Four protons and four neutrons in the 0g9/2 shell with pairing and a quadrupole force: bounds on the lowest I = 2, T = 0 level

Four protons and four neutrons occupy one j = 9/2 orbit, a finite basis of 20 states, as in the simplest model of ⁸⁸Ru on a ⁸⁰Zr core. In MeV,
H = −3 n₀ − 0.88 n₁ − 0.65 n₂ − 0.35 n₃ − 0.02 n₄ + 0.29 n₅ + 0.48 n₆ + 0.48 n₇ + 0.18 n₈ − 0.55 n₉,
where n_J counts the pairs of angular momentum J = 0, …, 9 (isospin 1 for even J, 0 for odd). The pair energies are those of a quadrupole–quadrupole attraction, rounded, with a further 2 MeV of attraction for J = 0. Bound E, the lowest of the 41 levels with total spin I = 2 and isospin T = 0.

Bounds are rounded outwards (lower ones down, upper ones up), and the certificate's collected terms down. Gaps and percentages come from the printed numbers.

⟨H⟩ depends only on the mean n_J ≥ 0, so minimizing it under any conditions that every state obeys bounds E from below. There are 8·7/2 = 28 pairs, so E ≥ 28·(−3) = −84. Written as a sum over pairs, T² fixes Y = n₀ + n₂ + n₄ + n₆ + n₈ at T(T + 1)/2 + 3·8·6/8 = 18. Likewise I² fixes X = 2 n₁ + 6 n₂ + 12 n₃ + 20 n₄ + 30 n₅ + 42 n₆ + 56 n₇ + 72 n₈ + 90 n₉ at I(I + 1) + 8·6·j(j + 1) = 6 + 1188 = 1194. These sum rules give −46.52, at n₀ = 167/12, n₈ = 49/12 and n₉ = 10.

The square of the rank-k multipole operator (k = 2, …, 9) can't be negative. Recoupled into pairs, it is G_k = 8 + 2 Σ R_k(J) n_J ≥ 0, with R_k(J) = −10(−1)^J{9/2 9/2 J; 9/2 9/2 k} (a 6j symbol). The isovector one (k ≥ 1) is G′_k = 24 + 2 (Σ_(J even) − 3 Σ_(J odd)) R_k(J) n_J ≥ 0. The SO(5) quasi-spin Casimir gives n₀ = [(8 − v)(18 − v)/4 + t(t + 1)]/10 at seniority v and reduced isospin t. State counting allows (v, t) = (2, 1), (4, 2), (4, 0), (6, 1) and (8, 0), with n₀ = 13/5, 2, 7/5, 4/5 and 0, so n₀ ≤ 13/5.

Of these 18 inequalities the minimum violates ten. Each step imposes the violated one that raises the bound most. Only the closest runners-up are named, and bounds come from the unrounded minima.
1. Imposing n₀ ≤ 13/5 gives E ≥ −20.78, at n₀ = 13/5, n₂ = 679/55, n₈ = 168/55 and n₉ = 10. In its place, G₅ (which was −21) would give −28.69, G₉ (which was −20) would give −29.23 and G₃ (which was −18) would give −31.61.
2. G′₁ = 24 − (198 n₀ − 570 n₁ + 174 n₂ − 450 n₃ + 118 n₄ − 234 n₅ + 30 n₆ + 78 n₇ − 90 n₈ + 486 n₉)/99 is −49.2 there. Imposing G′₁ ≥ 0 gives E ≥ −18.09, at n₀ = 13/5, n₁ ≈ 3.46, n₂ ≈ 7.73, n₈ ≈ 7.67 and n₉ ≈ 6.54. In its place, G₉ (which was −11) would give −18.10, G′₃ (which was −10) would give −19.42 and G₃ (which was −2.9) would give −19.93.
3. G₃ = 8 − (6006 n₀ + 4550 n₁ + 2093 n₂ − 555 n₃ − 2429 n₄ − 2709 n₅ − 1120 n₆ + 1568 n₇ + 2940 n₈ − 1764 n₉)/3003 is −11.5 there. Imposing G₃ ≥ 0 gives E ≥ −14.76, at n₀ = 13/5, n₁ ≈ 3.46, n₂ ≈ 1.95, n₄ ≈ 7.34, n₈ ≈ 6.11 and n₉ ≈ 6.54. In its place, G′₉ (which was −6.6) would give −16.83.
4. G′₂ = 24 + (66 n₀ − 174 n₁ + 43 n₂ − 69 n₃ + n₄ + 57 n₅ − 32 n₆ + 96 n₇ − 12 n₈ − 108 n₉)/33 is −9.91 there. Imposing G′₂ ≥ 0 gives E ≥ −14.58, at n₀ = 13/5, n₁ ≈ 1.16, n₂ ≈ 3.86, n₃ ≈ 2.60, n₄ ≈ 4.92, n₈ ≈ 6.63 and n₉ ≈ 6.24. In its place, G′₉ (which was −2.2) would give −14.69.
Now all 18 hold. For a certificate, subtract the conditions with rounded multipliers, collect terms, and give all 28 pairs the lowest coefficient:
H ≥ H − 1.885 (13/5 − n₀) − 0.1124 G′₁ − 0.3005 G₃ − 0.01807 G′₂ − 0.6705 (Y − 18) − 0.009777 (X − 1194)
≥ 13.3064 − 0.9959 n₀ − 0.9962 n₁ − 0.9958 n₂ − 0.9960 n₃ − 0.9957 n₄ − 0.5713 n₅ − 0.6617 n₆ + 0.1253 n₇ − 0.9959 n₈ − 0.9956 n₉
≥ 13.3064 − 28·0.9962 ≥ −14.59. The unrounded certificate, which isn't printed, proves the stronger −14.58.
Leaving out one group at a time, the linear program falls to −16.69 without the odd-rank G_k, to −16.41 without the G′_k and to −16.05 without seniority, and can spare the even-rank G_k.

Trial states in this sector bound E from above. One of greatest G₂, with n_J ≈ 1.71, 1.13, 3.78, 1.59, 4.86, 1.13, 1.61, 1.10, 6.04, 5.05, gives E ≤ −9.28. The best I = 2, T = 0 vector in 2,486 determinants (40 ms), with n_J ≈ 2.27, 0.97, 3.27, 1.52, 4.41, 1.30, 2.11, 1.40, 5.94, 4.81, gives E ≤ −9.94. The best vector's excess of 4.65 MeV over −14.59 comes from the certificate's terms (multiplier times value in the unrounded state), led by 1.1215·1.40 for n₇ (34%), 0.3345·2.11 for n₆ (15%), 1.885·0.327 for (13/5 − n₀) (13%), 0.4249·1.30 for n₅ (12%) and 0.3005·1.79 for G₃ (12%).

For O of the form a†a†a† (T1) or a†a†a (T2), the three-body terms of O†O + OO† ≥ 0 cancel, which leaves 49 matrix conditions on the n_J, of size ≤ 10. Step 4 violates 26, above all T2 at rank 5/2 and isospin 1/2. That one implies −2 n₀ − 34 n₁ + 26 n₂ − 2 n₃ + 22 n₄ + 19 n₅ + 16 n₆ + 116 n₇ − 22 n₈ − 28 n₉ ≥ 0, where step 4 has −162, and this cut alone gives −13.24. With all 49, a minimum (uncertified) has n_J ≈ 2.60, 1.04, 3.05, 1.64, 4.68, 1.14, 1.51, 1.10, 6.16, 5.09.
conditions | E ≥ | gap | time
sum rules | −46.52 | 360% | <1 ms
linear program | −14.58 | 46% | 2 ms
+ T1 | −13.16 | 32% | 20 ms
+ T2 | −11.48 | 15% | 60 ms
Gaps to the upper bound are shares of the 10.15 MeV of binding below 0.21, the mean energy of all T = 0 states. So −11.48 ≤ E ≤ −9.94 MeV, with the lower bound from the T2 row, whose own certificate isn't printed.

For 8 nucleons and I = 2, each isospin has its own value of Y, and so its own two lower bounds and upper bound:
T | levels | linear program | + T1, T2 | E ≤
0 | 41 | −14.58 | −11.48 | −9.94
1 | 53 | −13.53 | −10.52 | −7.11
2 | 32 | −11.39 | −8.38 | −6.48
3 | 5 | −7.22 | −5.08 | −1.33
4 | 1 | 0.21 | 0.65 | 1.08
The best trial state has T = 0, but these figures don't exclude T = 1 as the lowest.